Choosing N-representability conditions beyond P, Q and G: 7 electrons in 8 orbitals of Mn(CN)₂

Mn(CN)₂, bent to 120°. It lies in the yz plane. Bond lengths in Å: Mn–C4 1.99. We keep 7 electrons in 8 localized ROHF/def2-SVP orbitals of the sextet, and freeze the other 44. Filled in the mean field: 1 = σ(Mn–C4). Half filled: 2 = dxz(Mn), 3 = d(Mn), 4 = dxy(Mn), 5 = d′(Mn), 6 = dyz(Mn). Empty: 7 = s(Mn), 8 = outer hybrid(Mn). Outer orbitals lie beyond the valence shells.

H = Σ h_pq E_pq + ½ Σ (pq|rs)(E_pq E_rs − δ_qr E_ps), where E_pq = a_p†a_q + b_p†b_q, and a and b annihilate up and down electrons. Our bounds are for this finite model, defined by these rounded integrals, with h_pq = h_qp, (pq|rs) = (qp|rs) = (rs|pq) and all others zero. Repulsion integrals under 10 were replaced by their mean field. All energies are in millihartree.
h11 = −2971, h22 = −4462, h33 = −4457, h44 = −4461, h55 = −4385, h66 = −4353, h77 = −2145, h88 = −2215, h13 = −55, h15 = 209, h16 = −292, h17 = −18, h18 = 45, h35 = −6, h37 = −63, h38 = −1, h57 = 356, h58 = 1, h67 = 11, h68 = 687, h78 = 90
(11|11) = 607, (11|22) = 341, (11|33) = 341, (11|44) = 350, (11|55) = 350, (11|66) = 350, (11|77) = 296, (11|88) = 284, (22|22) = 868, (22|33) = 830, (22|44) = 798, (22|55) = 772, (22|66) = 780, (22|77) = 350, (22|88) = 447, (33|33) = 866, (33|44) = 795, (33|55) = 771, (33|66) = 781, (33|77) = 350, (33|88) = 447, (44|44) = 863, (44|55) = 800, (44|66) = 778, (44|77) = 350, (44|88) = 449, (55|55) = 826, (55|66) = 779, (55|77) = 348, (55|88) = 448, (66|66) = 824, (66|77) = 348, (66|88) = 464, (77|77) = 281, (77|88) = 301, (88|88) = 380
(16|16) = 13, (17|17) = 42, (18|18) = 17, (23|23) = 19, (24|24) = 34, (25|25) = 38, (26|26) = 32, (34|34) = 35, (35|35) = 38, (36|36) = 31, (45|45) = 22, (46|46) = 33, (56|56) = 23, (57|57) = 20, (68|68) = 83, (78|78) = 44
(11|16) = −13, (11|17) = −97, (11|18) = 49, (11|57) = −22, (11|68) = −29, (11|78) = −59, (22|13) = 12, (22|15) = −37, (22|16) = 60, (22|17) = 24, (22|18) = −20, (22|37) = 18, (22|57) = −77, (22|68) = −165, (33|13) = 13, (33|15) = −37, (33|16) = 60, (33|17) = 24, (33|18) = −20, (33|37) = 18, (33|57) = −77, (33|68) = −165, (44|13) = 10, (44|15) = −44, (44|16) = 58, (44|17) = 23, (44|18) = −21, (44|35) = −14, (44|37) = 18, (44|57) = −85, (44|68) = −163, (55|13) = 10, (55|15) = −46, (55|16) = 58, (55|17) = 22, (55|18) = −21, (55|37) = 15, (55|57) = −88, (55|68) = −164, (66|13) = 10, (66|15) = −42, (66|16) = 63, (66|17) = 21, (66|18) = −22, (66|35) = 19, (66|37) = 14, (66|57) = −81, (66|68) = −176, (77|57) = −14, (77|68) = −18, (88|15) = −19, (88|16) = 21, (88|17) = 12, (88|18) = −14, (88|57) = −28, (88|68) = −37
(15|68) = 11, (16|17) = 11, (16|68) = −21, (17|18) = −21, (17|78) = 10, (24|36) = 14, (25|46) = 17, (26|28) = −10, (26|34) = −15, (36|38) = −10, (57|68) = 28, (67|78) = 11

How cheaply can we bound the energy E of the lowest sextet to within 0.2? The variational 2-RDM (two-electron reduced density matrix) lower bound, or bootstrap, is a semidefinite program. Its unknowns are the one- and two-body moments (expectation values), and it minimizes ⟨H⟩ under conditions that the true state meets. The moments that it finds, the minimizer, need not be those of any state. They can be taken real, and averaged over spin rotations and the changes of orbitals' signs that leave H unchanged. For an open shell, averaging over rotations makes the program smaller but the bound weaker. We start with the sum rules ⟨N⟩ = 7, ⟨E_pq N⟩ = 7⟨E_pq⟩ and ⟨S²⟩ = 35/4, and with ⟨O†O⟩ ≥ 0 for every O that removes two electrons (the P condition), adds two (Q) or moves one (G). At each step we try further conditions, going on to larger ones, up to a limit, if none gains much. We shortlist them by their results, and from that list keep the cheapest that meets the target, or else the cheapest that gains at least half as much as the best.

For orbital 1, say, α1 = a1†a1, β1 = b1†b1, α1′ = 1 − α1, n1 = E11, m1 = 2 − n1, S1 is its spin, and z1 and s1 project on zero and single occupation. A configuration lists the number of electrons in each orbital. The upper bound comes from a truncated configuration-interaction (CI) trial state, here CI in the configurations 21111100, 01111120, 11111101, 11111200, 21110110, 21110011, 01111111, 21111001, 11111110, 11112001, 01111210 and 01111102, at −16427.131. Its main configurations, with their weights rounded down, are 21111100 99.5%, 01111120 0.11%, 11111101 0.08%, 21110110 0.04%, 11111200 0.04%, 21110011 0.04%. We build several such states with the help of full CI, which is affordable here, and pick one with a small error. Full CI also guides the search, by showing how much is left to gain. Numbers are computed in floating point unless they are called proved. Proved bounds are rounded outwards. Unproved energies and gains can be off by 1 in their last digit, as we round them so that they add up. Working uses the printed numbers, an expectation value given without working uses the unrounded moments, and a 0 may be a small number rounded.

Step 1. P, Q and G give −16429.459, which leaves a gap of 2.328. We show a few of the moments, rounded, in units of 10⁻⁴. We mostly pick ones that differ a lot from the trial state's, or that a test below depends on.
moment | meaning | trial state | minimizer
z1 | σ(Mn–C4) empty | 17 | 29
S1·S4 | spin correlation of σ(Mn–C4) and dxy(Mn) | 2 | 16
S1·S5 | spin correlation of σ(Mn–C4) and d′(Mn) | 2 | −15
S4·S7 | spin correlation of dxy(Mn) and s(Mn) | 3 | 16
S6·S8 | spin correlation of dyz(Mn) and outer hybrid(Mn) | −3 | −19
E86 | an electron from dyz(Mn) to outer hybrid(Mn) | 140 | 170
E75E86 | electrons from d′(Mn) to s(Mn) and from dyz(Mn) to outer hybrid(Mn) | −207 | −585
Against the trial state, the minimizer changes the terms of H that move no electrons by +3.62. Among the others, it saves most on moving two electrons from d′(Mn) and dyz(Mn) to s(Mn) and outer hybrid(Mn) (−2.11), then an electron from dyz(Mn) to outer hybrid(Mn) (−0.74).

Erdahl's T1 condition is ⟨O†O + OO†⟩ ≥ 0 for any sum O of products of three annihilators. The three-body terms cancel. T2 is like T1, but for products of a creator followed by two annihilators. The negative eigenvalues of the whole T1 matrix, over spin orbitals, add up to −489 in those units, with most weight on products of the orbitals 178 (14%), 167 (8%), 147 (6%) and 127 (6%). Those of T2 add up to −2500, led by 5†17 (3%), 1†16 (3%), 6†17 (3%) and 1†15 (3%).

To find the numbered tests, we scan thousands of simple inequalities at the minimizer, and pick a few that it breaks, favouring short ones with a large estimated gain.

(1) While dxy(Mn) holds one electron, the other orbitals have spin 2 or 3, to make 5/2 in all. Then S4·S = ½(S² + S4² − (S − S4)²) is 7/4 or −5/4. So S4·S ≤ (7/4) s4.
⟨S4·S⟩ = ⟨¾ s4 + S1·S4 + S2·S4 + S3·S4 + S4·S5 + S4·S6 + S4·S7 + S4·S8⟩ = ¾(9996) + 16 + 2498 + 2498 + 2494 + 2494 + 16 + 11 = 17524
⟨(7/4) s4 − S4·S⟩ = (7/4)(9996) − 17524 = −31, which is impossible. The trial state gives 0.

(2) The spin of dxy(Mn) can couple to σ(Mn–C4) only while that holds one electron, and S1·S4 is −¾ in a singlet and ¼ in a triplet. So S1·S4 ≤ ¼ s1.
⟨¼ s1 − S1·S4⟩ = ¼(13) − 16 = −12.75, which is impossible. The trial state gives 2.

T2′ extends T2 by letting each of its two squares add its own single annihilators, on any of the same orbitals, to O. Braces limit O to some orbitals. Three sets in braces give the orbitals for each of O's three factors. Doublet or quartet limits O to that spin. We can ask that a few orbitals have a positive reduced density matrix, with only the electron numbers and spins that the other orbitals can complete. Its higher moments are new unknowns, shared with any other condition on those orbitals.
A condition's cost is its number of Lagrange multipliers: one for an equation or inequality, and r(r + 1)/2 for each spin block with r rows, which makes 6304 for P, Q and G. Its least eigenvalue is that of its matrix at the current minimizer, in the moments' units, with a row for each distinct product of operators. Its gain is the rise in the bound when we add it and solve again. A density matrix has a row for each allowed state. Higher moments are chosen to make the least eigenvalue as large as possible, even where kept conditions share them.
To search for good orbitals for a type of condition, we estimate the gains of many choices, solve with up to three of the most promising, and list the best. Other candidates may just take the orbitals of a numbered test. In all we solve with 13 conditions, and list 9.
condition | cost | least eigenvalue | gain
(1) alone | 1 | – | 0.075
(2) alone | 1 | – | 0.028
(1) for every choice of orbitals | 8 | – | 0.322
density matrix of {1,4} | 14 | −6.3 | 0.028
T2′ on {2,3,4}†{1}{1,7} | 196 | −12 | 0.137
T1 on {1,6,7,8} | 220 | −9.1 | 0.388
quartet T2 on {1,5,6,7,8}†{1,7,8}{6,7,8} | 465 | −14 | 0.387
T1 on {1,8}{1,6,7}{5,6,7,8} | 480 | −16 | 0.685
quartet T1 on {1,3,4,5,6,7,8} | 630 | −12 | 0.389
We keep T1 on {1,6,7,8}, and the gap falls to 1.940.

Step 2.
moment | meaning | trial state | minimizer
z1 | σ(Mn–C4) empty | 17 | 25
S1·S2 | spin correlation of σ(Mn–C4) and dxz(Mn) | 2 | 15
S1·S4 | spin correlation of σ(Mn–C4) and dxy(Mn) | 2 | 16
S1·S5 | spin correlation of σ(Mn–C4) and d′(Mn) | 2 | −20
E75E86 | electrons from d′(Mn) to s(Mn) and from dyz(Mn) to outer hybrid(Mn) | −207 | −519

The negative eigenvalues of T1 add up to −484, led by 157 (9%), 127 (6%), 147 (6%) and 167 (6%). Those of T2 add up to −2230, led by 6†17 (3%), 1†15 (3%), 1†16 (3%) and 5†17 (2%).

(3) W = S1·S5 − 3 S1·S4 vanishes unless σ(Mn–C4) has an unpaired electron. If only orbital 5 has one too, W ≥ −¾, and if only 4 has, W ≥ −¾. If both have, W is −½ in the quartet and ½ ± ½√13 in the doublets. So, rounding down, W ≥ −(11/8) s1.
⟨(11/8) s1 + S1·S5 − 3 S1·S4⟩ = (11/8)(23) + (−20) − 3(16) ≈ −36, which is impossible. The trial state gives 18. Mixing in 36/54 ≈ 67% of the trial state would repair it, so alone it can close at most that much of the gap.

(4) The spin of dxz(Mn) can couple to σ(Mn–C4) only while that holds one electron. So S1·S2 ≤ ¼ s1.
⟨¼ s1 − S1·S2⟩ = ¼(23) − 15 = −9.25, which is impossible. The trial state gives 2. So alone it can close at most 9.25/11.25 ≈ 82% of the gap.

We solve with 21 conditions, and list 12. From a long list like this one we also drop some at random, but never the best of all.
condition | cost | least eigenvalue | gain
(3) alone | 1 | – | 0.012
(4) alone | 1 | – | 0.011
(4) for every choice of orbitals | 56 | – | 0.080
T1 on {1,4,5,7} | 220 | −12 | 0.030
(3) for every choice of orbitals | 336 | – | 0.034
density matrix of {1,6,7,8} | 372 | −0.85 | 1.075
T2 on {2,4,6,7,8}†{1}{1,7,8} | 380 | −13 | 0.179
quartet T2 on {1,5,6,7,8}†{1,7,8}{5,7,8} | 465 | −12 | 0.253
T1 on {1,8}{1,6,7}{5,6,7,8} | 480 | −12 | 0.302
T1 on {1,6}{5,7}{1,3,4,6,8} | 633 | −15 | 0.250
T1 on {1,5,6,7,8} | 875 | −16 | 0.555
T2 on {1,6,8}†{5,6,7}{1,5,6,7} | 1206 | −16 | 0.445
We keep the density matrix of {1,6,7,8}, and the gap falls to 0.865.

Step 3.
moment | meaning | trial state | minimizer
S1·S4 | spin correlation of σ(Mn–C4) and dxy(Mn) | 2 | 15
S1·S5 | spin correlation of σ(Mn–C4) and d′(Mn) | 2 | −19
S4·S7 | spin correlation of dxy(Mn) and s(Mn) | 3 | 10
S5·S7 | spin correlation of d′(Mn) and s(Mn) | 0 | −13
E75E86 | electrons from d′(Mn) to s(Mn) and from dyz(Mn) to outer hybrid(Mn) | −207 | −319

The negative eigenvalues of T1 add up to −344, led by 157 (9%), 147 (6%), 127 (6%) and 137 (5%). Those of T2 add up to −1522, led by 5†17 (3%), 7†57 (2%), 1†14 (2%) and 1†15 (2%).

(5) W = S5·S7 − 2 S4·S7 vanishes unless s(Mn) has an unpaired electron. If only orbital 5 has one too, W ≥ −¾, and if only 4 has, W ≥ −½. If both have, W is −¼ in the quartet and ¼ ± ½√7 in the doublets. So, rounding down, W ≥ −(9/8) s7.
⟨(9/8) s7 + S5·S7 − 2 S4·S7⟩ = (9/8)(19) + (−13) − 2(10) ≈ −11.6, which is impossible. The trial state gives 12.7. So alone it can close at most 11.6/24.3 ≈ 48% of the gap.

(6) Let T = S2 + S4, the spin of dxz(Mn) and dxy(Mn), and R = S − T. They must couple to spin 5/2, so T·S = ½(S² + T² − R²) is 0 if T² = 0, and otherwise has these ranges: T² = ¾, −5/4 to 7/4; T² = 2, −5/2 to 7/2. So 7 + 14 T² − 10 T·S ≥ 0.
⟨T²⟩ = ⟨¾ s2 + ¾ s4 + 2 S2·S4⟩ = ¾(9998) + ¾(9999) + 2(2499) ≈ 19996
⟨T·R⟩ = ⟨S1·S2 + S2·S3 + S2·S5 + S2·S6 + S2·S7 + S2·S8 + S1·S4 + S3·S4 + S4·S5 + S4·S6 + S4·S7 + S4·S8⟩ = 14 + 2499 + 2498 + 2495 + 11 + (−6) + 15 + 2499 + 2498 + 2497 + 10 + 7 = 15037
With T·S = T² + T·R, ⟨7 + 14 T² − 10 T·S⟩ = ⟨7 + 4 T² − 10 T·R⟩ = 70000 + 4(19996) − 10(15037) = −386, which is impossible. The trial state gives 0.7.

We solve with 19 conditions, and list 12.
condition | cost | least eigenvalue | gain
(5) alone | 1 | – | 0.003
(6) alone | 1 | – | 0.028
(5) for every choice of orbitals | 336 | – | 0.012
quartet T2 on {1,3,5,6,7}†{1,6,7,8}{5,6,7,8} | 1275 | −9.8 | 0.058
quartet T2 on {1,5,6,7,8} | 1275 | −9.7 | 0.056
quartet T1 | 1596 | −7.5 | 0.014
T2 on {3,5,7}†{1,6,8}{5,6,7} | 1626 | −9.5 | 0.137
T1 on {1,6}{3,5,7,8}{4,6,7,8} | 1631 | −13 | 0.139
T1 on {1,3,5,6,7,8} | 2695 | −13 | 0.309
T1 on {1,6,8}{1,4,5,7}{1,3,5,6,7,8} | 3705 | −14 | 0.316
T2′ on {1,5,6,7,8}†{3,5,6}{5,6,7} | 3868 | −16 | 0.189
T2 on {3,4,5,6,7}†{5,7}{1,4,5,6,7} | 3870 | −11 | 0.064
We keep T1 on {1,3,5,6,7,8}, and the gap falls to 0.556.

Step 4.
moment | meaning | trial state | minimizer
S1·S2 | spin correlation of σ(Mn–C4) and dxz(Mn) | 2 | 12
S1·S4 | spin correlation of σ(Mn–C4) and dxy(Mn) | 2 | 13
S4·S7 | spin correlation of dxy(Mn) and s(Mn) | 3 | 9
E51E86 | electrons from σ(Mn–C4) to d′(Mn) and from dyz(Mn) to outer hybrid(Mn) | −106 | −196
E75E86 | electrons from d′(Mn) to s(Mn) and from dyz(Mn) to outer hybrid(Mn) | −207 | −290
Against the trial state, the minimizer changes the terms of H that move no electrons by +1.16. Among the others, it saves most on moving two electrons from d′(Mn) and dyz(Mn) to s(Mn) and outer hybrid(Mn) (−0.46), then two electrons from σ(Mn–C4) and dyz(Mn) to d′(Mn) and outer hybrid(Mn) (−0.20), then an electron from d′(Mn) to s(Mn) (−0.16).

The negative eigenvalues of T1 add up to −144, led by 127 (13%), 147 (12%), 146 (4%) and 148 (3%). Those of T2 add up to −723, led by 1†12 (3%), 1†14 (3%), 2†17 (3%) and 7†27 (3%).

(7) This tests the amplitude for moving an electron from s(Mn) to outer hybrid(Mn) with the T1 operators u = a1b4a7, v = a1a4b7, w = a1b4a8 and x = b1a4a7, writing (u,v) for ⟨u†v + vu†⟩.
(u,u) = ⟨α1β4α7 + α1′β4′α7′⟩ = ⟨α1′ − α1′β4 − α1′α7 + β4α7⟩ = 32 − 21 − 18 + 9 = 2
(v,v) = ⟨α1α4β7 + α1′α4′β7′⟩ = ⟨α1′ − α1′α4 − α1′β7 + α4β7⟩ = 32 − 12 − 17 + 9 = 12
(w,w) = ⟨α1β4α8 + α1′β4′α8′⟩ = ⟨α1′ − α1′β4 − α1′α8 + β4α8⟩ = 32 − 21 − 7 + 6 = 10
(x,x) = ⟨β1α4α7 + β1′α4′α7′⟩ = ⟨β1′ − β1′α4 − β1′α7 + α4α7⟩ = 32 − 21 − 17 + 15 = 9
(u,v) = ⟨−a4†b7†b4a7⟩ = 6
(u,w) = ⟨−a8†a7α1′ + a8†a7β4⟩ = −(−7) + (−2) = 5
(u,x) = ⟨−a1†b4†b1a4⟩ = 9
(v,w) = ⟨−a8†b4†b7a4⟩ = −3
(v,x) = ⟨−a1†b7†b1a7⟩ = −1
(w,x) = 0
For O = 2u − v − w − x, (O,O) = 4(2) + 12 + 10 + 9 − 4(6) − 4(5) − 4(9) + 2(−3) + 2(−1) + 2(0) = −49, which is impossible. The trial state gives 24.

We solve with 13 conditions, and list 10.
condition | cost | least eigenvalue | gain
T1 on {1}{4}{7,8} | 13 | −8.2 | 0.008
density matrices of {1,2,4,6} and {1,4,5,7} | 744 | −0.82 | 0.088
quartet T2 on {1,3,5,7}†{1,6,7,8}{5,6,7,8} | 820 | −2.3 | 0.009
T1 on {1,2,4,7,8} | 875 | −9.3 | 0.023
T1 on {2,4}{1,6,7}{1,5,7,8} | 991 | −11 | 0.084
T1 on {2,4,8}{1,4,6,7}{2,3,4,5,6,7} | 5811 | −11 | 0.106
T1 on {1,2,4,5,6,7,8} | 6958 | −11 | 0.119
T2 on {1,2,4,5,6,7}†{2,4}{1,4,5,6,7} | 8040 | −18 | 0.097
all of T1 | 15792 | −11 | 0.138
T2 on {1,3,4,5,6,7,8}†{2,4}{1,3,4,5,6,7,8} | 22141 | −17 | 0.205
We keep T1 on {2,4,8}{1,4,6,7}{2,3,4,5,6,7}, and the gap falls to 0.450.

Step 5.
moment | meaning | trial state | minimizer
m1 | holes in σ(Mn–C4) | 50 | 61
S1·S2 | spin correlation of σ(Mn–C4) and dxz(Mn) | 2 | 4
S2·S6 | spin correlation of dxz(Mn) and dyz(Mn) | 2494 | 2496
S5·S7 | spin correlation of d′(Mn) and s(Mn) | 0 | −3
E75E86 | electrons from d′(Mn) to s(Mn) and from dyz(Mn) to outer hybrid(Mn) | −207 | −279

The negative eigenvalues of T1 add up to −25, led by 146 (6%), 126 (6%), 223 (4%) and 167 (4%). Those of T2 add up to −267, led by 5†17 (1%), 6†28 (1%), 8†66 (1%) and 7†55 (1%).

(8) While dxz(Mn) holds one electron, the other orbitals have spin 2 or 3, to make 5/2 in all. Then S2·S = ½(S² + S2² − (S − S2)²) is 7/4 or −5/4. So S2·S ≤ (7/4) s2.
⟨S2·S⟩ = ⟨¾ s2 + S1·S2 + S2·S3 + S2·S4 + S2·S5 + S2·S6 + S2·S7 + S2·S8⟩ = ¾(9999) + 4 + 2499 + 2499 + 2497 + 2496 + 3 + 5 ≈ 17502
⟨(7/4) s2 − S2·S⟩ = (7/4)(9999) − 17502 = −3.75, which is impossible. The trial state gives 0.

We solve with 7 conditions, and list 6.
condition | cost | least eigenvalue | gain
(8) alone | 1 | – | 0.009
(8) for every choice of orbitals | 8 | – | 0.037
quartet T2 on {1,3,5,6,7,8} | 4095 | −0.26 | 0.000
T1 on {1,2,4,5,6,7,8} | 6958 | −1.3 | 0.021
T2′ on {1,5,6,7,8}†{1,4,5,6,7,8}{1,4,5,6,7,8} | 21378 | −6.3 | 0.267
T2 on {1,3,4,5,6,7,8}†{2,4}{1,3,4,5,6,7,8} | 22141 | −4.4 | 0.117
The last addition has cut the gain of T1 on {1,2,4,5,6,7,8} from 0.119 to 0.021. We keep T2′ on {1,5,6,7,8}†{1,4,5,6,7,8}{1,4,5,6,7,8}, and the gap falls to 0.183.

These five additions cost 30476, and meet the target. Leaving out each addition in turn would lose 0.000, 0.012, 0.051, 0.047 and 0.267. So the density matrix of {1,6,7,8}, the costliest that the target can spare, could now be dropped, which would save 372 and leave a gap of 0.195. For comparison, P, Q and G would leave 0.927 with all of T1 at a cost of 15792, or 0.101 with all of T2′ at a cost of 164856.

For the member of the multiplet with Sz = S, which S₊ annihilates, instead of the average over rotations, P, Q and G alone would cost 18200 and leave an energy gap of 0.136.

For the conditions that we kept, the Lagrange multipliers write H as a constant plus terms with nonnegative expectation values (a sum-of-squares certificate, too long to print). Rounding them and the trial state, checking in exact arithmetic and rounding the result outwards proves −16427.314 ≤ E ≤ −16427.130.
Evaluating the certificate in the trial state shows where the remaining gap is, rounded so as to add up: 0.012 in P, 0.005 in Q, 0.021 in G, 0.014 in the density matrix of {1,6,7,8}, 0.044 in T1 on {1,3,5,6,7,8}, 0.029 in T1 on {2,4,8}{1,4,6,7}{2,3,4,5,6,7} and 0.058 in T2′ on {1,5,6,7,8}†{1,4,5,6,7,8}{1,4,5,6,7,8}. The other condition has under 0.001. Full CI gives −16427.211, so 0.080 of the gap is the trial state's own error.